Bazley's matrices for the lowest Pᵒ state of two particles of masses 4/3 and 1 around a charge 6

In the continuum, with a fixed nucleus, in units of 1/6 bohr and 36 hartree,
H = 3p₁²/8 + p₂²/2 − 1/r₁ − 1/r₂ + 1/(6r₁₂).
Bound E, the bottom of the spectrum with L = 1 and odd parity.

Final and intermediate bounds are rounded outwards (lower ones down, upper ones up), with their coefficients rounded in the safe direction. Gaps come from the printed bounds.

1. No repulsion. The lowest Pᵒ levels Eₖ are −19/24 (1s2p), −13/18 (1s3p), −67/96 (1s4p) and −103/150 (1s5p), with the continuum at −2/3, so E ≥ −0.79167. The radial functions, before normalizing, are
1s of particle 1: e^(−4r/3); 2p of particle 2: r·e^(−r/2); 3p of particle 2: (6r − r²)e^(−r/3); 4p of particle 2: (80r − 20r² + r³)e^(−r/4).

2. The matrix B of r₁₂. With x < y the two radii, r₁₂'s Legendre series contains (x²/(3y) + y)P₀. Call the radial integrals Dₖ. For example, particle 1's 1s cloud, spherically averaged, lies at a mean distance r + 9/(16r) − (9/(16r) + 3/8)e^(−8r/3) from a point at radius r.
B₁₁ = D₀ ≈ 5.13928
B₁₂ = D₀ ≈ −1.73568
B₂₂ = D₀ ≈ 12.5621
B₁₃ = D₀ ≈ −0.721312
B₂₃ = D₀ ≈ −3.74246
B₃₃ = D₀ ≈ 23.0350

3. Projecting the repulsion. On any span of these states, 1/(6r₁₂) ≥ B⁻¹/6 by Cauchy–Schwarz, while states outside it keep at least the next bare level. With 1s2p alone, B₁₁ ≤ 5.1393 gives E ≥ min(−19/24 + 1/(6·5.1393), −13/18) ≥ −0.75924.
For more states, let M = 6B + diag(1/(Eₖ − e)). By Sylvester's law of inertia, the projected operator has as many levels below e as there are Eₖ < e, less the number of M's negative pivots. Each M below comes from the rounded B, and its pivots have the same signs with the exact B.
With 1s3p added, at e = −0.75810, above one bare level, M ≈ [1.04422, −10.41408; −10.41408, 103.2450] has pivots 1.04, −0.62. So E ≥ −0.75810.
With 1s4p added, at e = −0.75777, above one bare level, M ≈ [1.33425, −10.41408, −4.327872; −10.41408, 103.5038, −22.45476; −4.327872, −22.45476, 154.9175] has pivots 1.33, 22.2, −1.44. So E ≥ −0.75777.
Likewise, at e = −0.70733, above two bare levels, M ≈ [18.97844, −10.41408, −4.327872; −10.41408, 8.2235, −22.45476; −4.327872, −22.45476, 244.4423] has pivots 19.0, 2.51, −2.27, so the second Pᵒ level is at least −0.70733.

4. A trial state. Couple the orbitals e^(−13r) (s) and r·e^(−4r) (p), which have ⟨p²⟩ = 169 and 16, and ⟨1/r⟩ = 13 and 2.
The first has the potential 1/r − (1/r + 13)e^(−26r), which over the second's radial density (4096r⁴/3)e^(−8r) gives F⁰ ≈ 2 − 0.00613 − 0.00938 = 1.98449.
Multiplying the exponents by t gives ⟨H⟩ ≤ 71.375t² − 14.66925t, whose minimum at t ≈ 0.1028 proves E ≤ −0.75371.

Result: −0.75777 ≤ E ≤ −0.75371. Relative to the trial energy's rise above step 1, 0.03796, the gaps are 14.6% (one state), 11.6% (two states) and 10.7% (three states). Removing the outer particle within this sector takes between 3.13 and 3.28 hartrees.

Second case. With a fixed nucleus, in units of 1/10 bohr and 100 hartree,
H = 3p₁²/8 + p₂²/2 − 1/r₁ − 1/r₂ + 1/(10r₁₂).

1. No repulsion. As in the last case.

2. The matrix B of r₁₂. As in the last case.

3. Projecting the repulsion. On any span of these states, 1/(10r₁₂) ≥ B⁻¹/10 by Cauchy–Schwarz, while states outside it keep at least the next bare level. With 1s2p alone, B₁₁ ≤ 5.1393 gives E ≥ min(−19/24 + 1/(10·5.1393), −13/18) ≥ −0.77221.
For more states, let M = 10B + diag(1/(Eₖ − e)).
With 1s3p added, at e = −0.77140, above one bare level, M ≈ [2.05069, −17.35680; −17.35680, 145.9554] has pivots 2.05, −0.95. So E ≥ −0.77140.
With 1s4p added, at e = −0.77116, above one bare level, M ≈ [2.62817, −17.35680, −7.213120; −17.35680, 146.0551, −37.42460; −7.213120, −37.42460, 244.0031] has pivots 2.63, 31.4, −6.01. So E ≥ −0.77116.
Likewise, at e = −0.71332, above two bare levels, M ≈ [38.62902, −17.35680, −7.213120; −17.35680, 13.2895, −37.42460; −7.213120, −37.42460, 295.2710] has pivots 38.6, 5.49, −7.25, so the second Pᵒ level is at least −0.71332.

4. A trial state. Couple the orbitals e^(−3r) (s) and r·e^(−r) (p), which have ⟨p²⟩ = 9 and 1, and ⟨1/r⟩ = 3 and 1/2.
The first has the potential 1/r − (1/r + 3)e^(−6r), which over the second's radial density (4r⁴/3)e^(−2r) gives F⁰ ≈ 1/2 − 0.001953 − 0.002930 = 0.495117.
Multiplying the exponents by t gives ⟨H⟩ ≤ 3.875t² − 3.450488t, whose minimum at t ≈ 0.4452 proves E ≤ −0.76812.

Result: −0.77116 ≤ E ≤ −0.76812. Relative to the trial energy's rise above step 1, 0.02355, the gaps are 17.4% (one state), 13.9% (two states) and 12.9% (three states). Removing the outer particle within this sector takes between 10.14 and 10.45 hartrees.

Third case. With a fixed nucleus, in units of 1/20 bohr and 400 hartree,
H = 3p₁²/8 + p₂²/2 − 1/r₁ − 1/r₂ + 1/(20r₁₂).

1. No repulsion. The lowest Pᵒ levels Eₖ are −19/24 (1s2p), −13/18 (1s3p), −67/96 (1s4p) and −103/150 (1s5p), with the continuum at −2/3, so E ≥ −0.791667. The radial functions, before normalizing, are
1s of particle 1: e^(−4r/3); 2p of particle 2: r·e^(−r/2); 3p of particle 2: (6r − r²)e^(−r/3); 4p of particle 2: (80r − 20r² + r³)e^(−r/4).

2. The matrix B of r₁₂. As in the last case.

3. Projecting the repulsion. On any span of these states, 1/(20r₁₂) ≥ B⁻¹/20 by Cauchy–Schwarz, while states outside it keep at least the next bare level. With 1s2p alone, B₁₁ ≤ 5.1393 gives E ≥ min(−19/24 + 1/(20·5.1393), −13/18) ≥ −0.781938.
For more states, let M = 20B + diag(1/(Eₖ − e)).
With 1s3p added, at e = −0.781494, above one bare level, M ≈ [4.48296, −34.71360; −34.71360, 268.1134] has pivots 4.48, −0.69. So E ≥ −0.781494.
With 1s4p added, at e = −0.781359, above one bare level, M ≈ [5.77043, −34.71360, −14.426240; −34.71360, 268.1520, −74.84920; −14.426240, −74.84920, 472.6843] has pivots 5.77, 59.3, −3.78. So E ≥ −0.781359.
Likewise, at e = −0.717779, above two bare levels, M ≈ [89.25154, −34.71360, −14.426240; −34.71360, 26.1801, −74.84920; −14.426240, −74.84920, 511.0466] has pivots 89.3, 12.7, −1.90, so the second Pᵒ level is at least −0.717779.

4. A trial state. Couple the orbitals e^(−14r) (s) and r·e^(−5r) (p), which have ⟨p²⟩ = 196 and 25, and ⟨1/r⟩ = 14 and 5/2.
The first has the potential 1/r − (1/r + 14)e^(−28r), which over the second's radial density (12500r⁴/3)e^(−10r) gives F⁰ ≈ 5/2 − 0.01199 − 0.01767 = 2.47034.
Multiplying the exponents by t gives ⟨H⟩ ≤ 86t² − 16.37648t, whose minimum at t ≈ 0.09521 proves E ≤ −0.779619.

Result: −0.781359 ≤ E ≤ −0.779619. Relative to the trial energy's rise above step 1, 0.012048, the gaps are 19.2% (one state), 15.6% (two states) and 14.4% (three states). Removing the outer particle within this sector takes between 45.18 and 45.88 hartrees.